Temple and Lehmann bounds for a Cornell potential with a softened coupling for strangeonium in the p wave

In the continuum in three dimensions, H = −2∇² + V(r), in GeV and GeV⁻¹, for two quarks of mass 0.5, with V(r) = −0.6(1 − e^(−r))/r + 0.16r. Bound the lowest level E with ℓ = 1, using N-term polynomials in r times r² e^(−0.5r) or in r² times r² e^(−0.05r²) as reduced radial functions. Errors are relative to the kinetic energy.

Bounds are rounded outwards (lower ones down, upper ones up), and Temple's parameter ρ is rounded down. Errors and the gap come from the printed numbers.

Temple's bound, E ≥ ⟨H⟩ − σ²/(ρ − ⟨H⟩) with σ² = ⟨H²⟩ − ⟨H⟩², follows from (H − E)(H − ρ) ≥ 0. It needs a ρ above ⟨H⟩ and no higher than the rest of this sector's spectrum. Interval arithmetic shows V + 4/r² ≥ 2.6839 + 0.0259089192/sinh²(0.094r) − 2.45623128 sech²(0.094r). That Pöschl–Teller potential, a constant plus 2[α²s(s − 1)/sinh²(αr) − α²b(b + 1) sech²(αr)] with α = 0.094, s = 1.81 and b = 11.3, adds 2[−α²(b − s − 2n)²] to that constant for n nodes. It therefore has its second level at 2.6839 + 2[−(0.094·7.49)²] ≈ 1.6925, so take ρ = 1.69. For reference, node counting gives 1.1171881 < E < 1.1171882, with a kinetic energy near 0.457. The tables give the N-term Ritz upper bound, that state's variance and Temple bound, and Lehmann's lower bound. Brackets give errors from the middle of the node count's interval.

For u = r² e^(−0.5r), Hu/u = 3.4/r − 0.5 + 0.16r + 0.6e^(−r)/r. ⟨1/r⟩ = 1/4 = 0.25, ⟨r⟩ = 5 and ⟨e^(−r)/r⟩ = 1/64 = 0.015625, so ⟨H⟩ ≈ 1.15938. The square is 11.56/r² − 3.4/r + 1.338 − 0.16r + 0.0256r² + 4.08e^(−r)/r² − 0.6e^(−r)/r + 0.192e^(−r) + 0.36e^(−2r)/r², so ⟨H²⟩ ≈ 0.96333 − 0.85000 + 1.33800 − 0.80000 + 0.76800 + 0.04250 − 0.00938 + 0.00600 + 0.00111 ≈ 1.4596 and σ² ≈ 0.1154. Temple subtracts 0.1154/0.5306 ≈ 0.2175.
With u normalized and ru added, the matrices of 1, H and H² are S ≈ [[1, 5], [5, 30]], H ≈ [[1.15938, 5.71875], [5.71875, 37.6469]] and G ≈ [[1.45957, 6.53919], [6.53919, 49.8934]]. From the unrounded entries, Ritz's equation is λ² − 3.04813λ + 2.18855 ≈ 0. Lehmann's bound, the best Temple bound in the span, is the root below ρ of det(G − ρH − λ(H − ρS)), here λ² − 6.11914λ + 5.44966 ≈ 0.
N | Ritz | its σ² | its Temple bound | Lehmann
1 | 1.1594 (9.2%) | 0.1154 | 0.941 (39%) | 0.941 (39%)
2 | 1.158 (8.9%) | 0.0932 | 0.982 (30%) | 1.081 (7.9%)
3 | 1.1231 (1.3%) | 0.00908 | 1.107 (2.2%) | 1.1128 (0.96%)
4 | 1.1184 (0.27%) | 0.00855 | 1.103 (3.1%) | 1.1129 (0.94%)
6 | 1.11737 (0.040%) | 0.000583 | 1.11635 (0.18%) | 1.11689 (0.065%)
8 | 1.117209 (0.0046%) | 0.000237 | 1.11679 (0.087%) | 1.11706 (0.028%)
At N = 8 (60 ms), the Ritz state's innermost 1% of probability carries 76% of σ², and its outermost 1% carries 8%. The node count's ρ = 1.711 would take Lehmann's bound to 1.117171 (0.0038%).

For u = r² e^(−0.05r²), Hu/u = −0.6/r + 1 + 0.16r − 0.02r² + 0.6e^(−r)/r. ⟨1/r⟩ = 2√10/(15√π) ≈ 0.2378832, ⟨r⟩ = 8√10/(3√π) ≈ 4.757664, ⟨r²⟩ = 25 and ⟨e^(−r)/r⟩ ≈ 0.009141770, so ⟨H⟩ ≈ 1.1239814. The square is 0.36/r² − 1.2/r + 0.808 + 0.344r − 0.0144r² − 0.0064r³ + 0.0004r⁴ − 0.72e^(−r)/r² + 1.2e^(−r)/r + 0.192e^(−r) − 0.024r e^(−r) + 0.36e^(−2r)/r², so ⟨H²⟩ ≈ 0.0240000 − 0.2854599 + 0.8080000 + 1.6366365 − 0.3600000 − 0.9134715 + 0.3500000 − 0.0032946 + 0.0109701 + 0.0044022 − 0.0016366 + 0.0003332 ≈ 1.270479 and σ² ≈ 0.007145. Temple subtracts 0.007145/0.5660 ≈ 0.01262.
Adding r²u gives S ≈ [[1, 25], [25, 875]], H ≈ [[1.12398, 27.5231], [27.5231, 1115.86]] and G ≈ [[1.27048, 30.1893], [30.1893, 1506.66]]. From the unrounded entries, Ritz's equation is λ² − 2.892771λ + 1.986758 ≈ 0. Lehmann's is λ² − 3.304975λ + 2.438048 ≈ 0.
N | Ritz | its σ² | its Temple bound | Lehmann
1 | 1.1240 (1.5%) | 0.00715 | 1.1113 (1.3%) | 1.1113 (1.3%)
2 | 1.12193 (1.0%) | 0.00658 | 1.1103 (1.5%) | 1.1115 (1.2%)
3 | 1.11745 (0.057%) | 0.000860 | 1.1159 (0.28%) | 1.1160 (0.26%)
4 | 1.11742 (0.051%) | 0.000767 | 1.1160 (0.26%) | 1.1161 (0.24%)
6 | 1.117227 (0.0085%) | 0.0002104 | 1.11685 (0.074%) | 1.11687 (0.070%)
8 | 1.117200 (0.0026%) | 0.0000861 | 1.11704 (0.032%) | 1.11705 (0.030%)
At N = 8 (1.4 s), the Ritz state's innermost 1% of probability carries 54% of σ², and its outermost 1% carries 7%.

With ρ = 1.69, the tables give at best 1.11706 ≤ E ≤ 1.117200, a gap of 0.031%.